Is the CCSD density matrix that of any state? Butalene (C₆H₄) with C3–C4 at 2.3 Å, (12e, 12o)

The model geometry is planar D2h, with these bond lengths in Å: C1–C2, C5–C6 1.43; C1–C4, C2–C3, C3–C6, C4–C5 1.39; C3–C4 1.59; C1–H1, C2–H2, C5–H3, C6–H4 1.08. Angle: H2–C2–C3 132°. From there C3–C4 is set to 2.3 Å, with the other exactly given coordinates fixed. H is the Coulomb Hamiltonian of 12 electrons in the 12 natural orbitals of a ¹Ag CASSCF/6-31G solution, with 14 inner orbitals (4 ag, 3 b₃g, 4 b₁u, 3 b₂u) kept full. This finite model is defined by its integrals in double precision, and its lower bounds say nothing about the continuum.

Orbitals (D2h labels; main atomic weights):
1 (b₂u): σ(C1–C2, C5–C6); C1/C2/C5/C6 2p 80%, C1/C2/C5/C6 2s 17%
2 (ag): σ(C1–C2, C5–C6); C1/C2/C5/C6 2p 75%, C1/C2/C5/C6 2s 14%
3 (b₃u): π(C–C); C1/C2/C5/C6 2p 65%, C3/C4 2p 35%
4 (b₁g): π(C1–C2, C5–C6); C1/C2/C5/C6 2p 100%
5 (b₂g): mixed π; C3/C4 2p 64%, C1/C2/C5/C6 2p 36%
6 (ag): σ(C3–C4); C3/C4 2p 78%, C3/C4 2s 10%
7 (b₁u): σ*(C3–C4); C3/C4 2p 86%
8 (b₃u): mixed π; C3/C4 2p 65%, C1/C2/C5/C6 2p 34%
9 (au): π*(C1–C2, C5–C6); C1/C2/C5/C6 2p 100%
10 (b₂g): π*(C–C); C1/C2/C5/C6 2p 64%, C3/C4 2p 35%
11 (b₃g): σ*(C1–C2, C5–C6); C1/C2/C5/C6 2p 63%, C1/C2/C5/C6 2s 36%
12 (b₁u): σ*(C1–C2, C5–C6); C1/C2/C5/C6 2p 64%, C1/C2/C5/C6 2s 30%

The determinant Φ with occupations |222222000000⟩ lies at −229.0848 hartree. E is H's lowest singlet eigenvalue, in millihartree (mEh) from there, and −E will be called the correlation energy. Which positivity conditions do the CCSD moments break, and does that take the CCSD energy below E?

Energy bounds are rounded outwards (lower ones down, upper ones up), and the Hartree–Fock, MP2, CCSD and CCSD(T) energies towards E. The bounds' gaps, and the percentages that follow, come from the printed numbers.

⟨H⟩ is linear in the one- and two-electron density matrices (the moments), so its minimum under conditions that every state obeys is a lower bound, here certified in interval arithmetic. The minimizing moments are called the optimum. With annihilators a, occupations n = a†a and their total N, ⟨B†B⟩ ≥ 0 for any linear combination B of monomials aa (D), a†a† (Q) or a†a (G). For aaa (T1) or a†aa (T2), the three-electron terms cancel in ⟨B†B + BB†⟩ ≥ 0. The moments are spin-invariant, and obey the sum rules ⟨X(N − 12)⟩ = ⟨XS_z⟩ = 0 for X = 1 or a†a.

Full CI (28,704 ¹Ag functions) gives a state Ψ with the leading weights |222222000000⟩ 0.438, |222220200000⟩ 0.390, |222211110000⟩ 0.022, |222112011000⟩ 0.017, |222110211000⟩ 0.014, |222202020000⟩ 0.012. Ψ proves E ≤ −322.42 and is numerically exact, so a lower bound's gap to that is its own slack. MP2, CCSD (iterated from the CISD amplitudes) and CCSD(T) are floating-point values for the same H, on the restricted Hartree–Fock solution that Φ relaxes to. Its HOMO–LUMO gap is 0.20 hartree. In mEh from Φ, it lies at −0.49, MP2 at −246.28, CCSD at −319.81 and CCSD(T) at −329.63.

The CCSD moments are symmetrized matrix elements between its left (Λ) and right states. They obey the sum rules and give its energy, but since the two states differ, squares need not be positive. Like the optima, they are uncertified. In this selection, n with no arrow counts both spins, and S is an orbital's spin.
rounded mean of | Ψ | CCSD | DQG+T1+T2 | DQG
n₁ | 1.978 | 1.979 | 1.976 | 1.971
n₂ | 1.977 | 1.979 | 1.976 | 1.966
n₃ | 1.953 | 1.946 | 1.950 | 1.938
n₄ | 1.895 | 1.877 | 1.891 | 1.884
n₅ | 1.867 | 1.839 | 1.861 | 1.841
n₆ | 1.058 | 1.005 | 1.058 | 1.028
n₇ | 0.945 | 0.995 | 0.945 | 0.975
n₈ | 0.132 | 0.161 | 0.137 | 0.153
n₉ | 0.108 | 0.124 | 0.114 | 0.125
n₁₀ | 0.046 | 0.053 | 0.049 | 0.060
n₁₁ | 0.021 | 0.021 | 0.023 | 0.030
n₁₂ | 0.021 | 0.020 | 0.022 | 0.028
a†₇↑a†₇↓a₆↓a₆↑ | −0.479 | −0.467 | −0.477 | −0.485
a†₈↑a†₈↓a₅↓a₅↑ | −0.150 | −0.168 | −0.150 | −0.138
a†₉↑a†₉↓a₄↓a₄↑ | −0.131 | −0.141 | −0.131 | −0.120
S₅·S₉ | −0.023 | −0.023 | −0.024 | −0.031
S₄·S₈ | −0.022 | −0.023 | −0.024 | −0.037

An eigenvalue is the least value of a condition's mean square over B with coefficients of norm 1. For the CCSD moments:
condition | eigenvalue | its operator B
D | −0.022 | 0.68 a₉↓a₇↑ − 0.68 a₉↑a₇↓ + 0.19 a₆↓a₄↑ − 0.19 a₆↑a₄↓ + …
Q | −0.022 | 0.68 a†₄↑a†₆↓ − 0.68 a†₄↓a†₆↑ + 0.19 a†₇↑a†₉↓ − 0.19 a†₇↓a†₉↑ + …
G | −0.030 | 0.47 a†₅↑a₇↑ + 0.47 a†₅↓a₇↓ − 0.46 a†₆↑a₈↑ − 0.46 a†₆↓a₈↓ + 0.18 a†₈↑a₆↑ + …
T1 | −0.017 | 0.67 a₁₂↑a₆↓a₄↑ − 0.66 a₁₂↑a₆↑a₄↓ + 0.19 a₁₂↑a₉↓a₇↑ − 0.19 a₁₂↑a₉↑a₇↓ + 0.10 a₉↑a₇↓a₇↑ + …
T2 | −0.067 | 0.54 a†₆↓a₇↓a₇↑ − 0.41 n₇↓a₆↑ − 0.40 n₇↑a₆↑ + 0.31 n₆↓a₆↑ − 0.21 n₈↑a₆↑ + …

CCSD violates D, for example on orbitals 5 [mixed π], 6 [σ(C3–C4)], 7 [σ*(C3–C4)] and 8 [mixed π]. Take B₁ = a₆↓a₅↑ and B₂ = a₈↓a₇↑.
rounded mean of | Ψ | CCSD
B₁†B₁ = n₅↑n₆↓ | 0.498 | 0.440
B₂†B₂ = n₇↑n₈↓ | 0.036 | 0.018
B₁†B₂ = a†₅↑a†₆↓a₈↓a₇↑ | −0.076 | −0.108
In the last column the cross term's size exceeds the Cauchy–Schwarz limit √(0.440×0.018) = 0.089. For B = B₁ + 4B₂, ⟨B†B⟩ = 0.440 + 16×0.018 − 8×0.108 = −0.136, against 0.466 in Ψ.

CCSD violates Q, for example on orbitals 5 [mixed π], 6 [σ(C3–C4)], 7 [σ*(C3–C4)] and 8 [mixed π]. Take B₁ = a†₇↑a†₈↓ and B₂ = a†₅↑a†₆↓.
rounded mean of | Ψ | CCSD
B₁†B₁ = (1−n₇↑)(1−n₈↓) = 1 − n₇↑ − n₈↓ + n₇↑n₈↓ | 0.497 | 0.440
B₂†B₂ = (1−n₅↑)(1−n₆↓) = 1 − n₅↑ − n₆↓ + n₅↑n₆↓ | 0.036 | 0.018
B₁†B₂ = a₈↓a₇↑a†₅↑a†₆↓ = a†₅↑a†₆↓a₈↓a₇↑ | −0.076 | −0.108
In the last column the cross term's size exceeds the Cauchy–Schwarz limit √(0.440×0.018) = 0.089. For B = B₁ + 4B₂, ⟨B†B⟩ = 0.440 + 16×0.018 − 8×0.108 = −0.136, against 0.465 in Ψ.

CCSD violates G, for example on orbitals 4 [π(C1–C2, C5–C6)], 6 [σ(C3–C4)], 7 [σ*(C3–C4)] and 9 [π*(C1–C2, C5–C6)]. Take B₁ = a†₉↓a₆↓ and B₂ = a†₄↑a₇↑.
rounded mean of | Ψ | CCSD
B₁†B₁ = n₆↓(1−n₉↓) = n₆↓ − n₆↓n₉↓ | 0.501 | 0.447
B₂†B₂ = (1−n₄↑)n₇↑ = n₇↑ − n₄↑n₇↑ | 0.025 | 0.007
B₁†B₂ = a†₆↓a₉↓a†₄↑a₇↑ = a†₄↑a†₆↓a₉↓a₇↑ | −0.035 | −0.081
In the last column the cross term's size exceeds the Cauchy–Schwarz limit √(0.447×0.007) = 0.056. For B = B₁ + 4B₂, ⟨B†B⟩ = 0.447 + 16×0.007 − 8×0.081 = −0.089, against 0.621 in Ψ.

CCSD violates T1, for example on orbitals 5 [mixed π], 6 [σ(C3–C4)] and 7 [σ*(C3–C4)]. Take B₁ = a₇↓a₇↑a₅↑ and B₂ = a₆↓a₆↑a₅↑ (braces are anticommutators).
rounded mean of | Ψ | CCSD
{B₁†, B₁} = n₅↑n₇↑n₇↓ + (1−n₅↑)(1−n₇↑)(1−n₇↓) = 1 − n₅↑ − n₇↑ − n₇↓ + n₅↑n₇↑ + n₅↑n₇↓ + n₇↑n₇↓ | 0.457 | 0.516
{B₂†, B₂} = n₅↑n₆↑n₆↓ + (1−n₅↑)(1−n₆↑)(1−n₆↓) | 0.507 | 0.406
{B₁†, B₂} = [n₅↑ + (1−n₅↑)]a†₇↑a†₇↓a₆↓a₆↑ = a†₇↑a†₇↓a₆↓a₆↑ | −0.479 | −0.467
In the last column the cross term's size exceeds the Cauchy–Schwarz limit √(0.516×0.406) = 0.458. For B = B₁ + B₂, ⟨B†B + BB†⟩ = 0.516 + 0.406 − 2×0.467 = −0.012, against 0.006 in Ψ.

CCSD violates T2, for example on orbitals 6 [σ(C3–C4)], 7 [σ*(C3–C4)] and 8 [mixed π]. Take B₁ = a†₈↓a₇↓a₇↑ and B₂ = a†₈↓a₆↓a₆↑.
rounded mean of | Ψ | CCSD
{B₁†, B₁} = n₇↑n₇↓(1−n₈↓) + (1−n₇↑)(1−n₇↓)n₈↓ = n₈↓ + n₇↑n₇↓ − n₇↑n₈↓ − n₇↓n₈↓ | 0.457 | 0.516
{B₂†, B₂} = n₆↑n₆↓(1−n₈↓) + (1−n₆↑)(1−n₆↓)n₈↓ | 0.507 | 0.406
{B₁†, B₂} = [(1−n₈↓) + n₈↓]a†₇↑a†₇↓a₆↓a₆↑ = a†₇↑a†₇↓a₆↓a₆↑ | −0.479 | −0.467
In the last column the cross term's size exceeds the Cauchy–Schwarz limit √(0.516×0.406) = 0.458. For B = B₁ + B₂, ⟨B†B + BB†⟩ = 0.516 + 0.406 − 2×0.467 = −0.012, against 0.006 in Ψ.

The lower bounds L are:
conditions | L | gap over −E | seconds
DQ | −4697.88 | 1357% | 0.2
DQG | −372.91 | 16% | 0.3
DQG+T1 | −348.05 | 7.9% | 1.2
DQG+T1+T2 | −326.21 | 1.2% | 11
Each comes with an identity ⟨H⟩ − L = a sum of squares, which holds for any moments that obey the sum rules. Split by condition, the certificates found give, in mEh:
certificate | moments | D | Q | G | T1 | T2 | rounding | ⟨H⟩ − L
DQ | Ψ | 2112.22 | 2263.23 | – | – | – | 0.01 | 4375.46
DQ | CCSD | 2115.77 | 2262.31 | – | – | – | −0.01 | 4378.07
DQG | Ψ | 5.66 | 7.58 | 37.24 | – | – | 0.01 | 50.49
DQG | CCSD | 5.00 | 7.68 | 40.43 | – | – | −0.01 | 53.10
DQG+T1 | Ψ | 0.61 | 0.15 | 10.34 | 14.52 | – | 0.01 | 25.63
DQG+T1 | CCSD | 0.22 | −0.23 | 12.51 | 15.75 | – | −0.01 | 28.24
DQG+T1+T2 | Ψ | 0.08 | 0.09 | 0.94 | 0.03 | 2.65 | 0.00 | 3.79
DQG+T1+T2 | CCSD | −0.30 | −0.27 | 1.10 | −0.08 | 5.95 | 0.00 | 6.40

CCSD is at least 2.61 mEh above E (about 0.81% of −E), although no state has its moments. Only DQG+T1+T2 shows that CCSD(T) is below E, and puts it at least 3.42 mEh below (about 1.1% of −E). MP2 is at least 76.14 mEh above E (about 24% of −E).